Rydberg blockade on a king's graph with vacancies (15 atoms), at detuning Δ = 4

15 atoms sit on a square grid of spacing 1 (dots are empty):
  1  2  3  4  .
  5  6  7  8  9
 10  .  . 11 12
  .  . 13 14 15
A radius of 1.6 blockades 33 pairs. No such pair may be doubly excited. In units of half the Rabi frequency, H = −Σ σˣᵢ − Δk on the allowed configurations, where k counts excited atoms and Δ = 4. Bound the lowest energy E₀.

Bounds, including those on Hψ/ψ, ⟨k⟩ and the cliques' levels, are rounded outwards (lower ones down, upper ones up). Widths come from the printed bounds.

Keeping the blockade only inside the cliques {1,2,5,6}, {3,4,7,8}, {9}, {10}, {11,12,14,15}, {13} enlarges the space, which can only lower the energy. Each clique is then a superatom whose drive grows as √size, with lowest level −(4 + √(16 + 4×4))/2 > −4.829 and −(4 + √(16 + 4×1))/2 > −4.237, so E₀ ≥ −3×4.829 − 3×4.237 = −27.198.

Off-diagonal elements are ≤ 0, so E₀ ≥ min Hψ/ψ for any ψ > 0 (Barta). The N(k) configurations with k excitations leave at most F(k) atoms free to be excited. Take ψ = 1.8ᵏ. Then Hψ/ψ (last column) is lowest for an excited set that leaves the most free:
k | N | such a set | its free atoms | F | −k/1.8 − 4k − 1.8F ≥
0 | 1 | {} | {1…15} | 15 | −27
1 | 15 | {10} | {1,2,3,4,7,8,9,11…15} | 12 | −26.16
2 | 72 | {1,10} | {3,4,7,8,9,11…15} | 10 | −27.12
3 | 130 | {1,10,13} | {3,4,7,8,9,12,15} | 7 | −26.27
4 | 89 | {1,10,13,15} | {3,4,7,8,9} | 5 | −27.23
5 | 24 | {1,9,10,13,15} | {3,7} | 2 | −26.38
6 | 2 | {1,3,9,10,13,15} | {} | 0 | −27.34
So this ψ gives E₀ ≥ −27.34. From above, ψ = 7.6ᵏ weights the rows by N×57.76ᵏ, mostly k = 4 (1.09%), k = 5 (17.01%) and k = 6 (81.87%). The unrounded weights give ⟨k⟩ ≥ 5.807, so E₀ ≤ −(4 + 2/7.6)⟨k⟩ ≤ −24.75.

Now let ψ be any function of k. Barta gives E₀ ≥ −26.94 if every ratio r(k) = ψ(k+1)/ψ(k) has F(k)r(k) ≤ 26.94 − 4k − k/r(k−1). Rounding each down:
  r(0) = 26.94/15 → 1.796
  r(1) = (26.94 − 4 − 1/1.796)/12 → 1.865
  r(2) = (26.94 − 8 − 2/1.865)/10 → 1.786
  r(3) = (26.94 − 12 − 3/1.786)/7 → 1.894
  r(4) = (26.94 − 16 − 4/1.894)/5 → 1.765
  r(5) = (26.94 − 20 − 5/1.765)/2 → 2.053
and finally 26.94 − 24 − 6/2.053 ≈ 0.017 ≥ 0. This is a tridiagonal eigenproblem with squared off-diagonals (k+1)F(k) = 15, 24, 30, 28, 25, 12. Rayleigh's upper bound replaces F(k) by its mean (k+1)N(k+1)/N(k), giving 15, 2²×72/15 ≈ 19.2, 3²×130/72 ≈ 16.3, 4²×89/130 ≈ 11.0, 5²×24/89 ≈ 6.74, 6²×2/24 ≈ 3.00.

Or each excited atom brings its own factor:
atoms | neighbours | factor | true occupation ≈
10 | 10: {5,6} | 3.87 | 0.95
13 | 13: {11,14} | 3.87 | 0.95
1 | 1: {2,5,6} | 3.65 | 0.95
15 | 15: {11,12,14} | 3.72 | 0.95
4 | 4: {3,7,8,9} | 0.54 | 0.0003
5 | 5: {1,2,6,10} | 0.22 | 0.0001
9 | 9: {4,8,11,12} | 3.46 | 0.95
14 | 14: {11,12,13,15} | 0.22 | 0.0001
2 | 2: {1,3,5,6,7} | 0.62 | 0.0002
3 | 3: {2,4,6,7,8} | 2.22 | 0.45
12 | 12: {8,9,11,14,15} | 0.55 | 0.0002
6 | 6: {1,2,3,5,7,10} | 0.17 | <0.0001
7 | 7: {2,3,4,6,8,11} | 2.22 | 0.45
8 | 8: {3,4,7,9,11,12} | 0.29 | 0.0003
11 | 11: {7,8,9,12,13,14,15} | 0.16 | <0.0001
Of the 333 configurations, none is worse than the first of these three:
  {4,6,11} excited, none free: −12 − 1/0.54 − 1/0.17 − 1/0.16 ≥ −25.985
  {2,4,10,11} excited, none free: −16 − 1/0.62 − 1/0.54 − 1/3.87 − 1/0.16 ≥ −25.974
  {6,8,14} excited, none free: −12 − 1/0.17 − 1/0.29 − 1/0.22 ≥ −25.877
So E₀ ≥ −25.985, against −27.34 with one factor.

Barta's and Rayleigh's bounds, each optimized separately, with parameters counted after symmetry and widths relative to the 1.63509 that driving provably gains below −24:
  ψ(k), from the two tridiagonal eigenvalues (6 parameters): [−26.9304, −24.7677], 132%
  a factor per excited atom (15 parameters): [−25.7983, −25.6349], 10%
  × a function of k (20 parameters): [−25.6686, −25.6349], 2.1%
  × a factor per free atom (31 parameters, 0.2 s): [−25.63591, −25.63509], 0.050%
  × pair factors at distance 2 in the blockade graph (55 parameters, 0.5 s): [−25.63568, −25.63509], 0.036%
  eigenvector (all 333 configurations): [−25.63510, −25.63509]

Eigenvectors also give E₀ ≥ −24.2304 at Δ = 3.75 and −27.0494 at 4.25. By concavity in Δ, the ground state's ⟨k⟩ lies between 4(25.63509 − 24.2304) = 5.61876 and 4(27.0494 − 25.63509) = 5.65724. So a measurement finds one of the 2 maximum independent sets with probability ≥ ⟨k⟩ − 5 ≥ 0.61876 (numerically 0.69).